Three strictly correlated electrons in a dot of 14 squares

In the continuous plane, the density ρ is constant on unit squares, listed with their lowest corners: A (1,0) 0.35, B (1,1) 0.3, C (3,1) 0.1, D (0,2) 0.1, E (1,2) 0.3, F (2,2) 0.3, G (3,2) 0.1, H (0,3) 0.1, J (1,3) 0.25, K (2,3) 0.3, L (3,3) 0.1, M (1,4) 0.15, P (2,4) 0.35, Q (3,4) 0.2. Pairs at distance d repel with w = 1/d. V is the least mean repulsion of any plan, a joint distribution of the 3 positions with density ρ.

Bounds on V are rounded outwards (lower ones down, upper ones up). Gaps come from the printed numbers.

With ∫rρ = (6.25, 8.55) and ∫r²ρ = 45.00, the mean d² of a pair is at most about (45.00 − 112.17/3) = 7.61, which would need a fixed centre of mass. As w is falling and convex in d², V ≥ 1.087.

A plan on cell centres becomes a continuous one, with the same distances, when all particles slide together across their cells. This one gives V ≤ 1.317:
probability | cells | d² | repulsion, rounded
0.05 | AEK | 4, 10, 2 | 0.500 + 0.316 + 0.707 = 1.523
0.05 | AFM | 5, 16, 5 | 0.447 + 0.250 + 0.447 = 1.144
0.15 | AFP | 5, 17, 4 | 0.447 + 0.243 + 0.500 = 1.190
0.1 | AHK | 10, 10, 4 | 0.316 + 0.316 + 0.500 = 1.132
0.05 | BJL | 4, 8, 4 | 0.500 + 0.354 + 0.500 = 1.354
0.2 | BJQ | 4, 13, 5 | 0.500 + 0.277 + 0.447 = 1.224
0.05 | BKM | 5, 9, 2 | 0.447 + 0.333 + 0.707 = 1.487
0.1 | CEK | 5, 5, 2 | 0.447 + 0.447 + 0.707 = 1.601
0.1 | DFP | 4, 8, 4 | 0.500 + 0.354 + 0.500 = 1.354
0.1 | EGP | 4, 5, 5 | 0.500 + 0.447 + 0.447 = 1.394
0.05 | ELM | 5, 4, 5 | 0.447 + 0.500 + 0.447 = 1.394

For a lower bound, take any plan and round each coordinate up or down at random, independently and without bias, to a mesh of spacing h. That adds a variance of h²/6 on average, so if w″ ≤ κ the repulsion rises by at most κh²/6 for each pair and axis, or κh² in all. Lowering 1/d to (3c² − d²)/(2c³) for d < c makes κ = 2/c³. Whatever the plan, each cell's weight goes equally to its corners, giving node occupations m. So for any potential u on the nodes, the rounded plan costs at least the mesh bound, Σmu + min(repulsion − Σu), minimized over all their configurations. For h = 1 and c = 2.5, with an optimal u rounded:
y = 0, x = 1, 2: m = 0.0875, 0.0875; u = 0, 0.031
y = 1, x = 1, 2, 3, 4: m = 0.1625, 0.1625, 0.025, 0.025; u = 0.17, 0.224, 0.165, 0.072
y = 2, x = 0, 1, 2, 3, 4: m = 0.025, 0.175, 0.225, 0.125, 0.05; u = 0.17, 0.348, 0.422, 0.343, 0.165
y = 3, x = 0, 1, 2, 3, 4: m = 0.05, 0.1875, 0.2875, 0.2, 0.05; u = 0.195, 0.395, 0.509, 0.424, 0.224
y = 4, x = 0, 1, 2, 3, 4: m = 0.025, 0.125, 0.2625, 0.2375, 0.075; u = 0.136, 0.314, 0.398, 0.353, 0.175
y = 5, x = 1, 2, 3, 4: m = 0.0375, 0.125, 0.1375, 0.05; u = 0.141, 0.2, 0.175, 0.054
Rounded down, Σmu is 0.9111 and the minimum is 0.2130, with particles at (4, 1), (1, 2) and (3, 4).

Finer meshes, with upper bounds from sliding plans across cells of side h (the best of which stands for V in gap/V), give
h | nodes | c | mesh bound | κh², rounded up | V ≥ | V ≤ | gap/V | time
1 | 25 | 2.5 | 1.124 | 0.128 | 0.996 | 1.317 | 26% | 0.03 s
1/2 | 77 | 2.2 | 1.184 | 0.047 | 1.137 | 1.249 | 9.1% | 0.1 s
1/3 | 157 | 2.1 | 1.201 | 0.024 | 1.177 | 1.238 | 4.9% | 0.5 s
1/4 | 265 | 2 | 1.212 | 0.016 | 1.196 | 1.235 | 3.2% | 3 s

Averages over the finest plan (uncertified):
one electron in | the others' centre | nearest neighbour
A, around (1.5, 0.5) | (2.2, 3.6) | 2.5
B, around (1.5, 1.5) | (2.4, 3.8) | 2.1
C, around (3.5, 1.5) | (1.7, 3.2) | 2.4
D, around (0.5, 2.5) | (2.6, 3.3) | 2.2
E, around (1.5, 2.5) | (2.6, 2.8) | 2.0
F, around (2.5, 2.5) | (1.7, 3.3) | 2.0
G, around (3.5, 2.5) | (1.6, 3.1) | 2.2
H, around (0.5, 3.5) | (2.5, 2.9) | 2.2
J, around (1.5, 3.5) | (2.6, 2.5) | 2.0
K, around (2.5, 3.5) | (1.8, 2.4) | 2.0
L, around (3.5, 3.5) | (1.5, 2.6) | 2.2
M, around (1.5, 4.5) | (2.2, 2.3) | 2.1
P, around (2.5, 4.5) | (1.8, 2.0) | 2.1
Q, around (3.5, 4.5) | (1.7, 2.4) | 2.2